Choosing operators to bound an electron attachment energy: 4 electrons in 4 orbitals of pyridazine

Pyridazine (C₄H₄N₂, SMILES c1ccnnc1, with its heavy atoms numbered from the left). Bond lengths in Å: N4–N5 1.30; N5–C6 1.32; C1–C6 1.39. We keep 4 electrons in 4 localized RHF/6-31G orbitals, and freeze the other 38. Filled in the mean field: 1 = σ(N4–N5), 2 = π(C1–C6–N5). Empty: 3 = π*(C1–C6–N5), 4 = σ*(N4–N5).

Let a_p and b_p remove an up and a down electron from orbital p, and E_pq = a_p†a_q + b_p†b_q. Then H = Σ h_pq E_pq + ½ Σ (pq|rs) (E_pq E_rs − δ_qr E_ps) is defined by these rounded integrals, with h_pq = h_qp and (pq|rs) = (qp|rs) = (rs|pq). Any others are set to zero. That can drop small repulsion integrals. With that and the rounding, this H is only a model of the active space. Energies are in millihartree.
h11 = −2598, h22 = −1583, h33 = −1198, h44 = −1305, h14 = 115, h23 = −96
(11|11) = 820, (11|22) = 363, (11|33) = 360, (11|44) = 755, (22|22) = 408, (22|33) = 421, (22|44) = 362, (33|33) = 455, (33|44) = 362, (44|44) = 754
(12|12) = 13, (13|13) = 13, (14|14) = 191, (23|23) = 104, (24|24) = 10, (34|34) = 12
(11|23) = 73, (22|14) = −62, (22|23) = −38, (33|14) = −66, (33|23) = −51, (44|23) = 73
(12|13) = 12, (12|24) = −10, (12|34) = −11, (13|24) = −10, (13|34) = −12, (14|23) = −23, (24|34) = 10

Let E₁ be the lowest energy of this finite-basis H for 4 electrons with total spin 0 (sector 1), and E₂ that for 5 electrons with total spin 1/2 (sector 2), in the same orbitals. To bound E₂ − E₁ we need both energies from both sides. ⟨H⟩ is linear in the moments γ_pq = ⟨E_pq⟩ and Γ(pq|rs) = ⟨E_pq E_rs⟩ − δ_qr γ_ps, the spin-free one- and two-electron reduced density matrices (RDMs). As H is real, we can take the state to be real, with γ_pq = γ_qp and Γ(pq|rs) = Γ(rs|pq) = Γ(qp|sr). Minimizing ⟨H⟩ over all values of the moments that meet a chosen set of necessary conditions is a semidefinite program, and gives a lower bound (the variational 2-RDM method, or bootstrap).

Our operators are the excitations E_pq, the triplet excitations M_pq = √6 b_p†a_q, the singlet pairs S_pq = b_q a_p + b_p a_q, the triplet pairs T_pq = √6 a_q a_p, the hole pairs S† and T†, and c_p = √2 a_p and c†. The square roots only clear fractions. Averaging a state over all directions of its spin leaves γ and Γ unchanged, so we always do so, for trial states too. Then γ and Γ determine the averages of our operators' products. Normal ordering gives
⟨E_pq†E_rs⟩ = δ_pr γ_qs + Γ(qp|rs)
⟨S_pq†S_rs⟩ = Γ(pr|qs) + Γ(ps|qr)
⟨T_pq†T_rs⟩ = Γ(pr|qs) − Γ(ps|qr)
For holes, add 2δ_pq w_rs + 2δ_rs w_pq − δ_ps w_rq − δ_rq w_ps to each Γ(pq|rs), where w = δ − γ.

The N-representability conditions that we impose are:
- Sum rules, two for the number of electrons and one for the total spin: in sector 1, Σ γ_pp = 4, Σ_r Γ(pq|rr) = 3γ_pq and Σ_r Γ(pr|rq) = 0, and in sector 2, Σ γ_pp = 5, Σ_r Γ(pq|rr) = 4γ_pq and Σ Γ(pq|qp) = −4.
- Box bounds: 0 ≤ γ_pp ≤ 2, 0 ≤ Γ(pp|qq) ≤ 4, and any other γ is within ±1 and Γ within ±2.
- ⟨A†A⟩ ≥ 0 for each single operator A above.
- The square O†O has ⟨O†O⟩ ≥ 0 for every real combination O of the operators in a chosen basis, so that their moment matrix ⟨A†B⟩ is positive semidefinite. It has a block for each type of operator, and the constant 1 counts as type E. Complete blocks give the P (S, T), Q (S†, T†) and G (E, M) conditions.

This H is small enough to diagonalize, so we do that first. To make a trial state for each sector, we take the main kets of its exact lowest state, and optimize and round their amplitudes. Each trial state, which we don't normalize, gives an upper bound. In its kets, pq creates the singlet pair a_p†b_q† + a_q†b_p†, pp creates a_p†b_p†, and a lone p creates a_p†.
ψ₁ = 500|11 22⟩ − 63|11 33⟩ − 38|22 44⟩ + 5|33 44⟩ − 4|12 34⟩ + 2|14 23⟩
Its energy is U₁ ≈ −5736.342, and its correlation energy, counted from its first ket, is 28. The orbitals hold 1.99, 1.97, 0.03 and 0.01 electrons.

ψ₂ = 500|11 22 3⟩ − 61|11 33 2⟩ − 36|22 44 3⟩ + 22|14 22 3⟩ + 5|13 22 4⟩ − 5|14 33 2⟩ + 4|11 44 2⟩ + 4|33 44 2⟩ − 3|11 44 3⟩ + 3|12 33 4⟩
Its energy is U₂ ≈ −5486.787, and its correlation energy, counted from the determinant of its most occupied natural orbitals, is 14.8. The orbitals hold 1.99, 1.98, 1.01 and 0.01 electrons, each rounded separately. We also solve each sector with complete blocks beforehand, and use those bounds and the exact energies to decide when to stop.

Each sector's gap is its U minus its lower bound, a gain is a rise of that bound, and the window on E₂ − E₁ is the sum of the two gaps. We use one basis for both sectors. We start from 21 operators, and add 8 by a quick search in sector 1 that, after each solve, takes the candidate with the highest estimated gain per operator. That gives this basis:
Block E: 1, E11, E14, E41, E44
Block M: M11, M14, M22, M23, M32, M41, M44
Block S: all but S12, S22 and S34
Block S†: S11†, S14†, S22†, S44†
Block T: T14
Block T†: T14†
Block c: c1, c4
Block c†: c1†, c4†
The bounds are then −5835.8 and −5851.

At each step we look for single operators or groups of up to three that would rule out either sector's minimizer, and shortlist them by cheap estimates that use the trial states. We try each candidate by solving both sectors again, and keep the one that narrows the window most per operator. Those that we show or work through are picked afterwards: the winner, the best for each sector alone, and a sample that favours the better ones. We give each with the lowest eigenvalue that its block would have at each sector's minimizer. It can gain only where that is negative. Choices are made before rounding, and ties or very near ties are broken arbitrarily. Gains, losses and computed bounds follow from the rounded gaps, so a very small gain or loss shows as zero. Moments, matrix entries, weights and other diagnostics are each rounded from unrounded values, so they can disagree in the last digits, or show as zero when small. Numbers are computed in floating point unless they are called proved. Proved bounds are rounded outwards, and their differences come from the printed numbers. By the minimizer we mean the optimal moments, taken near their analytic centre if they aren't unique.

The dual solution is a certificate: it writes ⟨H⟩ as the bound plus nonnegative terms, such as weighted squares. A term's slack is its value in ψ, so the slacks add up to the gap and show where the bound, or ψ, falls short. In a tight certificate, an operator's square can therefore have a large weight only if the operator nearly annihilates ψ. A certificate's split into squares isn't unique, so squares that we quote in different places can come from different splits.

Step 1. The gaps are 99.5 and 364. We try 20 candidates, and show 5.
Sector 1. Terms with most slack, taking at most one from each block: 36(2 − Γ(14|23)) has 71.
The minimizer in sector 2 has Γ(14|23) = 2 (0.02 in ψ₂; coefficient −46 in ⟨H⟩, counting every term with this moment), γ22 = 1.17, γ44 = 0.03, Γ(14|41) = −0.01 and Γ(23|32) = −1.00. For O = E14 − E32,
⟨O†O⟩ = [γ44 + Γ(14|41)] + [γ22 + Γ(23|32)] − 2Γ(14|23) = 0.02 + 0.17 − 4.00 = −3.81, against 1.0 in ψ₂.
add | eigenvalue in sector 1 | in sector 2 | gain in sector 1 | in sector 2
E23 | −2.8 | −2.6 | 65.7 | 234
E32 | −2.3 | −3.1 | 75.1 | 204
M33 | 0 | −8.8 | 0.0 | 156
S33† | −0.18 | −3.6 | 5.8 | 38
T23 | −4.0 | −2.7 | 4.0 | 4
We keep E23, which moves an electron from π*(C1–C6–N5) to π(C1–C6–N5). Since E23 puts an electron into the nearly full π(C1–C6–N5), it nearly annihilates ψ₂, and its square averages to only 0.015 there. The new certificate in sector 2 has E23 in the square of E23 + 0.79 E44 − 0.11 E41 − 1.72 + …, with weight 163, and its cross terms with E23 supply −36 of the coefficient −46 of Γ(14|23) in ⟨H⟩.

Step 2. The gaps are 33.8 and 129.7. We try 19 candidates, and show 10.
Sector 2. Slack in each block or other part of the certificate, leaving out any that rounds to zero: box bounds 87, E 4, M 15, S 23, S† 1.
Sector 2. Terms with most slack: 24(2 − Γ(13|34)) has 49; 18(2 − Γ(14|33)) has 35.
The minimizer in sector 2 has Γ(13|34) = 2 (−0.02 in ψ₂; coefficient −24 in ⟨H⟩), Γ(14|33) = 2 (0.08 in ψ₂; coefficient −132 in ⟨H⟩), Γ(11|33) = 2.09, Γ(13|31) = −1.05, Γ(33|44) = 0.01 and Γ(34|43) = 0.00. For O = S34 − 0.9 S13,
⟨O†O⟩ = [Γ(33|44) + Γ(34|43)] + 0.81[Γ(11|33) + Γ(13|31)] − 1.8[Γ(13|34) + Γ(14|33)] = 0.01 + 0.84 − 7.20 = −6.35, against 0.73 in ψ₂.
add | eigenvalue 1 | eigenvalue 2 | gain 1 | gain 2
E22 | −2.0 | −1.9 | 12.0 | 39.3
E32 | −0.13 | −0.10 | 10.7 | 13.2
M13, M43 | −2.9 | −4.6 | 11.7 | 51.1
M33 | 0 | −5.9 | 0.0 | 76.2
S22 | −0.27 | −0.025 | 7.0 | 0.1
S34 | −1.0 | −3.5 | 11.7 | 70.2
S12†, S24† | −1.0 | −1.0 | 11.7 | 34.5
S13†, S34† | −0.42 | −3.5 | 10.2 | 69.1
S23† | −0.12 | −2.0 | 0.8 | 25.0
T23 | −4.0 | −2.7 | 4.0 | 3.9
We keep S34, which takes a singlet pair from π*(C1–C6–N5) and σ*(N4–N5). To see why S34 and S13 go together, note that S34|14 22 3⟩ = S13|11 22 3⟩ and S34|13 22 4⟩ = S13|11 22 3⟩. In ψ₂, |14 22 3⟩, |13 22 4⟩ and |11 22 3⟩ have amplitudes 22, 5 and 500, so they cancel in S34 − 0.054 S13. Its square averages to 0.0056 in ψ₂, against 0.0085 for S34 alone. The new certificate in sector 2 has S34 in the square of S34 − 0.16 S24 − 0.12 S13, with weight 96, and its cross terms with S34 supply −24 of the coefficient −132 of Γ(14|33) in ⟨H⟩.

Step 3. The gaps are 22.11 and 59.5. We try 18 candidates, and show 10.
Sector 2. Slack by part: box bounds 15, single operators 1, E 4, M 15, S 24, S† 1.
Sector 2. Terms with most slack: the square of S14 − 0.85 S23 − 0.54 S11 − 0.45 S33 + … with weight 13 has 23; the square of M23 − 0.5 M22 − 0.34 M32 + 0.13 M11 + … with weight 55 has 15.
The minimizer in sector 2 has Γ(14|33) = −1.86 (0.08 in ψ₂; coefficient −132 in ⟨H⟩), γ33 = 1.05, γ44 = 0.01, Γ(14|41) = 0.00 and Γ(33|33) = 0.10. For O = E14 + 0.7 E33,
⟨O†O⟩ = [γ44 + Γ(14|41)] + 0.49[γ33 + Γ(33|33)] + 1.4Γ(14|33) = 0.01 + 0.56 − 2.60 = −2.03, against 0.64 in ψ₂.
add | eigenvalue 1 | eigenvalue 2 | gain 1 | gain 2
E22 | −0.021 | −1.9 | 0.33 | 15.1
E24, E42 | −0.064 | −0.0012 | 2.00 | 0.0
E32 | −0.14 | −0.10 | 10.81 | 12.5
E33 | −0.022 | −2.2 | 0.33 | 15.1
M13, M21 | −0.091 | −2.9 | 0.30 | 18.0
M21, M24 | −0.0019 | −2.8 | 0.01 | 11.2
M33 | 0 | −1.2 | 0.00 | 16.7
S12 | −0.029 | −0.42 | 2.96 | 11.2
S33† | −0.27 | −0.71 | 6.78 | 24.7
T12†, T24† | −0.0038 | −2.8 | 0.02 | 11.3
We keep S33†, which puts a singlet pair into π*(C1–C6–N5). The new certificate in sector 2 has S33† in the square of S33† + 0.28 S22† − 0.26 S14† + 0.01 S44† + …, with weight 95, and its cross terms with S33† supply 3.9 of the coefficient 12 of Γ(34|34) in ⟨H⟩.

Step 4. The gaps are 15.33 and 34.8. We try 17 candidates, and show 7.
The minimizer in sector 2 has Γ(12|13) = −0.92 (0.00 in ψ₂; coefficient 24 in ⟨H⟩), γ11 = 1.99, γ22 = 1.99, γ33 = 1.01, Γ(11|11) = 1.99, Γ(22|33) = 2.00 and Γ(23|32) = −1.00. For O = S11† + S23†,
⟨O†O⟩ = [4 − 4γ11 + 2Γ(11|11)] + [2 − γ22 − γ33 + Γ(22|33) + Γ(23|32)] + 4Γ(12|13) = 0.02 + 0.00 − 3.68 = −3.66, against 0.02 in ψ₂.
add | eigenvalue 1 | eigenvalue 2 | gain 1 | gain 2
E12, E34 | −2.0 | −1.9 | 3.99 | 3.9
E22 | −0.021 | −1.9 | 0.25 | 11.6
E32 | −0.11 | −0.019 | 9.11 | 2.5
M13, M24 | −2.0 | −1.9 | 3.94 | 3.8
M21, M43 | −1.9 | −1.0 | 3.70 | 3.4
S12 | −0.024 | −0.41 | 1.74 | 10.6
S23† | −0.16 | −1.8 | 1.02 | 16.0
We keep S23†, which puts a singlet pair into π(C1–C6–N5) and π*(C1–C6–N5). Since S23† puts an electron into the nearly full π(C1–C6–N5), it nearly annihilates ψ₂, and its square averages to only 0.0001 there. The new certificate in sector 2 has S23† in the square of S22† + 0.62 S33† + 0.45 S23† + 0.16 S11† + …, with weight 77, and its cross terms with S23† supply 23 of the coefficient 24 of Γ(12|13) in ⟨H⟩.

Step 5. The gaps are 14.31 and 18.84. We try 16 candidates, and show 7.
Sector 1. Terms with most slack: the square of E11 + 0.98 E44 + 0.74 E23 − 1.99 + … with weight 181 has 7.9; 1.6(2 − Γ(12|43)) has 3.3.
Sector 2. Terms with most slack: 6.0(2 − Γ(14|22)) has 11.1; 2.0(2 − Γ(12|43)) has 4.0.
The minimizer in sector 2 has Γ(14|22) = 2 (0.14 in ψ₂; coefficient −124 in ⟨H⟩) and Γ(12|24) = −1.00 (−0.07 in ψ₂; coefficient −20 in ⟨H⟩). For A = T12† and B = T24†,
⟨A†A⟩ = 6 − 3γ11 − 3γ22 + Γ(11|22) − Γ(12|21) = 0.00
⟨A†B⟩ = 3γ14 + Γ(12|24) − Γ(14|22) = −2.81, ⟨B†B⟩ = 6 − 3γ22 − 3γ44 + Γ(22|44) − Γ(24|42) = 0.05
So O = A + B has ⟨O†O⟩ = −5.6, against 0.05 in ψ₂.
add | eigenvalue 1 | eigenvalue 2 | gain 1 | gain 2
E22 | −0.019 | −1.9 | 0.18 | 11.23
E22, E33 | −0.022 | −3.4 | 0.18 | 11.23
E32 | −0.10 | −0.0075 | 8.69 | 0.95
M13, M24 | −2.0 | −2.0 | 3.94 | 3.97
M21, M24 | −0.00030 | −2.8 | 0.00 | 11.07
M33 | 0 | −1.1 | 0.00 | 12.26
T12†, T24† | −0.00084 | −2.8 | 0.01 | 11.12
We keep M33, which flips the spin in π*(C1–C6–N5).

Step 6. The gaps are 14.31 and 6.58. We try 13 candidates, and show 7.
The minimizer in sector 1 has Γ(14|23) = 0.33 (0.03 in ψ₁; coefficient −46 in ⟨H⟩), γ22 = 1.94, γ44 = 0.011, Γ(14|41) = 0 and Γ(23|32) = 0.00. For O = E14 − 0.2 E32,
⟨O†O⟩ = [γ44 + Γ(14|41)] + 0.04[γ22 + Γ(23|32)] − 0.4Γ(14|23) = 0.011 + 0.078 − 0.132 = −0.043, against 0.078 in ψ₁.
add | eigenvalue 1 | eigenvalue 2 | gain 1 | gain 2
E32 | −0.10 | −0.0066 | 8.69 | 1.03
E33 | −0.020 | −0.14 | 0.18 | 0.80
M12, M34 | −2.0 | −2.0 | 4.00 | 3.94
M13, M24 | −2.0 | −2.0 | 3.94 | 3.97
M21, M43 | −1.9 | −0.95 | 3.72 | 3.16
S22 | −0.023 | −0.0021 | 0.12 | 0.11
T23† | −4.0 | −4.0 | 4.00 | 4.00
We keep E32, which moves an electron from π(C1–C6–N5) to π*(C1–C6–N5). Note that E23|11 33⟩ = E32|11 22⟩. These kets have amplitudes −63 and 500 in ψ₁, so they cancel in E23 + 0.13 E32. Its square averages to 0.00054 in ψ₁, against 0.032 for E23 alone. The new certificate in sector 1 has E32 in the square of E14 − 0.86 E11 − 0.73 E23 − 0.12 E32 + 1.72 + …, with weight 125, and its cross terms with E32 supply −30 of the coefficient −46 of Γ(14|23) in ⟨H⟩.

Step 7. The gaps are 5.62 and 5.55. We try 11 candidates, and show 9.
The minimizer in sector 1 has Γ(14|33) = 0.018 (0.000 in ψ₁; coefficient −132 in ⟨H⟩) and Γ(34|43) = −0.004 (0.000 in ψ₁; coefficient 12 in ⟨H⟩). For A = S34, B = S13 and C = S12,
⟨A†A⟩ = Γ(33|44) + Γ(34|43) = 0.0043
⟨A†B⟩ = Γ(13|34) + Γ(14|33) = 0.0086, ⟨B†B⟩ = Γ(11|33) + Γ(13|31) = 0.029
⟨A†C⟩ = Γ(13|24) + Γ(14|23) = 0.104, ⟨B†C⟩ = Γ(11|23) + Γ(12|31) = −0.01, ⟨C†C⟩ = Γ(11|22) + Γ(12|21) = 1.96
So O = A − 0.3B − 0.05C has ⟨O†O⟩ = −0.0041, against 0.0047 in ψ₁.
add | eigenvalue 1 | eigenvalue 2 | gain 1 | gain 2
E12, E34 | −2.0 | −2.0 | 3.98 | 3.97
E13, E24 | −2.0 | −2.0 | 3.99 | 4.00
E22 | −0.0052 | −0.11 | 0.09 | 0.70
E33 | −0.0055 | −0.14 | 0.09 | 0.70
M13, M24 | −2.0 | −2.0 | 3.97 | 3.97
S12 | −0.0041 | −0.00066 | 0.07 | 0.03
S22 | −0.025 | −0.00056 | 0.13 | 0.01
T23 | −4.0 | −2.8 | 4.00 | 3.93
T23† | −4.0 | −4.0 | 4.00 | 4.00
We keep T23†, which puts a triplet pair into π(C1–C6–N5) and π*(C1–C6–N5).

Step 8. The gaps are 1.618 and 1.548. We try 12 candidates, and show 7.
The minimizer in sector 2 has Γ(14|22) = 0.00 (0.14 in ψ₂; coefficient −124 in ⟨H⟩). For A = E14, B = E11 and C = E22,
⟨A†A⟩ = γ44 + Γ(14|41) = 0.02
⟨A†B⟩ = γ14 + Γ(11|14) = 0.15, ⟨B†B⟩ = γ11 + Γ(11|11) = 3.97
⟨A†C⟩ = Γ(14|22) = 0.00, ⟨B†C⟩ = Γ(11|22) = 3.94, ⟨C†C⟩ = γ22 + Γ(22|22) = 3.95
So O = A − 0.7B + 0.7C has ⟨O†O⟩ = −0.17, against 0.024 in ψ₂.
add | eigenvalue 1 | eigenvalue 2 | gain 1 | gain 2
E12, E43 | −0.0046 | 0 | 0.046 | 0.000
E21, E24, E34 | −0.0071 | −0.061 | 0.086 | 0.617
E21, E34 | −0.0046 | 0 | 0.046 | 0.000
E22 | −0.0052 | −0.11 | 0.087 | 0.694
M21, M24 | 0 | −0.20 | 0.000 | 0.653
S22 | −0.025 | −0.00056 | 0.132 | 0.009
S12†, S24† | 0 | −0.070 | 0.000 | 0.671
We keep E22, which counts the electrons in π(C1–C6–N5). The new certificate in sector 2 has E22 in the square of E44 + 0.95 E11 + 0.35 E22 − 2.69 + …, with weight 134.

Step 9. The gaps are 1.531 and 0.854. We try 10 candidates, and show 8.
The minimizer in sector 2 has Γ(12|24) = −0.0764 (−0.0733 in ψ₂; coefficient −20 in ⟨H⟩) and γ14 = 0.0754 (0.0736 in ψ₂; coefficient 230 in ⟨H⟩). For A = S12†, B = S24† and C = S13†,
⟨A†A⟩ = 2 − γ11 − γ22 + Γ(11|22) + Γ(12|21) = 0.0014
⟨A†B⟩ = −γ14 + Γ(12|24) + Γ(14|22) = −0.0055, ⟨B†B⟩ = 2 − γ22 − γ44 + Γ(22|44) + Γ(24|42) = 0.015
⟨A†C⟩ = −γ23 + Γ(11|23) + Γ(12|31) = −0.0019, ⟨B†C⟩ = Γ(12|34) + Γ(14|32) = 0.001, ⟨C†C⟩ = 2 − γ11 − γ33 + Γ(11|33) + Γ(13|31) = 0.007
So O = A + 0.3B + 0.2C has ⟨O†O⟩ = −0.00091, against 0.00039 in ψ₂.
add | eigenvalue 1 | eigenvalue 2 | gain 1 | gain 2
E13, E31, E42 | −0.0027 | 0 | 0.011 | 0.000
M13, M24, M31 | −0.0082 | −0.00060 | 0.011 | 0.003
S22 | −0.025 | −0.00063 | 0.131 | 0.005
S12†, S13†, S24† | 0 | −0.00092 | 0.000 | 0.036
S12†, S13†, S34† | −0.0056 | −0.0011 | 0.022 | 0.039
S12†, S34† | −0.0056 | −0.00062 | 0.022 | 0.009
T12†, T24†, T34† | 0 | −0.00086 | 0.000 | 0.018
T13†, T24†, T34† | 0 | −0.0016 | 0.000 | 0.016
We keep S22, which takes a singlet pair from π(C1–C6–N5). Note that S33|11 33⟩ = S22|11 22⟩. These kets have amplitudes −63 and 500 in ψ₁, so they cancel in S33 + 0.13 S22. Its square averages to 0.00006 in ψ₁, against 0.063 for S33 alone. The new certificate in sector 1 has S22 in the square of S33 − 0.28 S23 + 0.26 S44 + 0.13 S22 + …, with weight 43, and its cross terms with S22 supply 23 of the coefficient 104 of Γ(23|23) in ⟨H⟩.

Step 10. The gaps are 1.400 and 0.849. We try 14 candidates, and show 8.
Sector 2. Slack by part: single operators 0.08, E 0.14, M 0.36, S 0.01, S† 0.18, T† 0.08.
Sector 2. Terms with most slack: the square of M14 − 0.09 M11 − 0.07 M41 − 0.06 M44 + … with weight 234 has 0.23; the square of S23† + 0.38 S22† + 0.17 S14† + 0.16 S33† + … with weight 278 has 0.14.
Sector 2. The off-diagonal moments that lower the minimizer's energy most, relative to ψ₂, are Γ(14|23) = 0.039 (0.025 in ψ₂; coefficient −46 in ⟨H⟩), Γ(13|34) = −0.001 (−0.023 in ψ₂; coefficient −24 in ⟨H⟩) and Γ(14|33) = 0.0798 (0.0765 in ψ₂; coefficient −132 in ⟨H⟩).
The minimizer in sector 2 has Γ(12|24) = −0.0764 (−0.0733 in ψ₂; coefficient −20 in ⟨H⟩) and Γ(14|23) = 0.039 (0.025 in ψ₂; coefficient −46 in ⟨H⟩). For A = T12†, B = T24† and C = T34†,
⟨A†A⟩ = 6 − 3γ11 − 3γ22 + Γ(11|22) − Γ(12|21) = 0
⟨A†B⟩ = 3γ14 + Γ(12|24) − Γ(14|22) = 0.0034, ⟨B†B⟩ = 6 − 3γ22 − 3γ44 + Γ(22|44) − Γ(24|42) = 0.0447
⟨A†C⟩ = Γ(13|24) − Γ(14|23) = −0.0328, ⟨B†C⟩ = −3γ23 + Γ(23|44) − Γ(24|43) = −0.362, ⟨C†C⟩ = 6 − 3γ33 − 3γ44 + Γ(33|44) − Γ(34|43) = 2.93
So O = A + 0.7B + 0.1C has ⟨O†O⟩ = −0.0013, against 0.00006 in ψ₂.
add | eigenvalue 1 | eigenvalue 2 | gain 1 | gain 2
E12, E21, E43 | −0.0022 | 0 | 0.030 | 0.000
E21, E31, E34 | −0.000073 | −0.0019 | 0.000 | 0.019
M21, M24, M43 | 0 | −0.0019 | 0.000 | 0.010
S12 | −0.0053 | 0 | 0.021 | 0.000
S12†, S13†, S24† | 0 | −0.0010 | 0.000 | 0.040
S12†, S13†, S34† | −0.0053 | −0.0012 | 0.021 | 0.043
T12†, T24†, T34† | 0 | −0.00085 | 0.000 | 0.018
T13†, T24†, T34† | 0 | −0.0016 | 0.000 | 0.016
We keep S12†, S13† and S34†. Note that S12†|12 33 4⟩ = 2 S34†|11 22 3⟩ and S12†|14 33 2⟩ = −S34†|11 22 3⟩. In ψ₂, |12 33 4⟩, |14 33 2⟩ and |11 22 3⟩ have amplitudes 3, −5 and 500, so they cancel in S12† − 0.022 S34†. Its square averages to 0.000082 in ψ₂, against 0.00054 for S12† alone. The new certificate in sector 2 has S34† in the square of S12† + 0.31 S13† − 0.04 S34†, with weight 58, and its cross terms with S34† supply −4.7 of the coefficient −20 of Γ(13|24) in ⟨H⟩.

Step 11. The gaps are 1.379 and 0.806. We try 10 candidates, and show 6.
Sector 1. Terms with most slack: the square of M14 + 0.09 M33 − 0.07 M41 + 0.07 M23 + … with weight 185 has 0.34; the square of S11† + 0.1 S22† + 0.08 S44† + 0.08 S14† + … with weight 63 has 0.16.
The minimizer in sector 2 has γ44 = 0.0152 (0.0139 in ψ₂). For A = S24† and B = S34†,
⟨A†A⟩ = 2 − γ22 − γ44 + Γ(22|44) + Γ(24|42) = 0.0135
⟨A†B⟩ = −γ23 + Γ(23|44) + Γ(24|43) = −0.1187, ⟨B†B⟩ = 2 − γ33 − γ44 + Γ(33|44) + Γ(34|43) = 0.977
So O = A + 0.12B has ⟨O†O⟩ = −0.00092, against 0.000010 in ψ₂.
add | eigenvalue 1 | eigenvalue 2 | gain 1 | gain 2
E12, E21, E43 | −0.0072 | 0 | 0.147 | 0.000
E12, E43 | −0.0051 | 0 | 0.085 | 0.000
E21, E34, E43 | −0.0072 | 0 | 0.147 | 0.000
M13, M21, M31 | 0 | −0.0034 | 0.000 | 0.117
S24† | −0.000006 | −0.0010 | 0.000 | 0.064
T13†, T24†, T34† | 0 | −0.0042 | 0.000 | 0.136
We keep S24†, which puts a singlet pair into π(C1–C6–N5) and σ*(N4–N5). Note that S24†|11 33 2⟩ = S34†|11 22 3⟩. These kets have amplitudes −61 and 500 in ψ₂, so they cancel in S24† + 0.12 S34†. Its square averages to 0.00001 in ψ₂, against 0.015 for S24† alone. The new certificate in sector 2 has S24† in the square of S24† − 0.44 S12† − 0.15 S13† + 0.14 S34†, with weight 158, and its cross terms with S24† supply 140 of the coefficient 230 of γ14 in ⟨H⟩.

Step 12. The gaps are 1.379 and 0.742. We try 13 candidates, and show 10.
The minimizer in sector 2 has γ44 = 0.0152 (0.0139 in ψ₂) and Γ(13|34) = 0.001 (−0.023 in ψ₂; coefficient −24 in ⟨H⟩). For A = T24†, B = T13† and C = T34†,
⟨A†A⟩ = 6 − 3γ22 − 3γ44 + Γ(22|44) − Γ(24|42) = 0.0443
⟨A†B⟩ = Γ(12|34) − Γ(14|32) = −0.0138, ⟨B†B⟩ = 6 − 3γ11 − 3γ33 + Γ(11|33) − Γ(13|31) = 0.023
⟨A†C⟩ = −3γ23 + Γ(23|44) − Γ(24|43) = −0.3612, ⟨B†C⟩ = 3γ14 + Γ(13|34) − Γ(14|33) = 0.148, ⟨C†C⟩ = 6 − 3γ33 − 3γ44 + Γ(33|44) − Γ(34|43) = 2.932
So O = A − 0.3B + 0.14C has ⟨O†O⟩ = −0.0015, against 0.00038 in ψ₂.
add | eigenvalue 1 | eigenvalue 2 | gain 1 | gain 2
E12, E21, E43 | −0.0072 | 0 | 0.148 | 0.000
E12, E43 | −0.0051 | 0 | 0.085 | 0.000
E21, E31, E34 | −0.0051 | −0.0010 | 0.086 | 0.019
E21, E34 | −0.0051 | 0 | 0.085 | 0.000
E21, E34, E43 | −0.0072 | 0 | 0.148 | 0.000
M12, M21, M31 | 0 | −0.00047 | 0.000 | 0.032
M13, M21, M31 | 0 | −0.0012 | 0.000 | 0.059
T12†, T24† | 0 | −0.00045 | 0.000 | 0.011
T12†, T34† | 0 | −0.00056 | 0.000 | 0.014
T13†, T24†, T34† | 0 | −0.0013 | 0.000 | 0.078
We keep E12, E21 and E43. The new certificate in sector 1 has E21 in the square of E12 − 0.5 E43 − 0.25 E21, with weight 33.

With 16 operators added, the gaps are 1.231 and 0.742. We stop here, because little is left to gain in this way. Complete blocks would leave 1.007 and 0.403.

The sum-of-squares certificate for the conditions that we chose, rounded to rational numbers and verified in exact arithmetic, proves E₁ ≥ −5737.574. These are some of its main squares:
weight | operator | slack
586 | E14 + 0.09 E11 + 0.09 E44 − 0.19 + … | 0.02
181 | E44 + E11 + 0.31 E23 − 2 + … | 0.002
138 | M14 − 0.08 M41 + 0.05 M33 + 0.05 M22 + … | 0.10
57 | M23 + 0.31 M33 + 0.23 M22 − 0.13 M32 + … | 0.05

The sum-of-squares certificate for the conditions that we chose, rounded to rational numbers and verified in exact arithmetic, proves E₂ ≥ −5487.530. These are some of its main squares:
weight | operator | slack
519 | E14 − 0.1 E11 + 0.07 E41 + 0.07 E22 + … | 0.07
290 | E44 + 0.97 E11 + 0.51 E23 − 2.78 + … | 0.06
198 | M14 − 0.16 M22 − 0.14 M44 − 0.1 M11 + … | 0.17
158 | S24† − 0.44 S12† − 0.15 S13† + 0.14 S34† | 0.02

With the trial states, we have proved −5737.574 ≤ E₁ ≤ −5736.342 and −5487.530 ≤ E₂ ≤ −5486.787, and so 248.812 ≤ E₂ − E₁ ≤ 250.787. In particular, sector 1 is the lower. This holds for this rounded H, and is not a bound for the real molecule. Our earlier diagonalization gave E₂ − E₁ ≈ 249.641.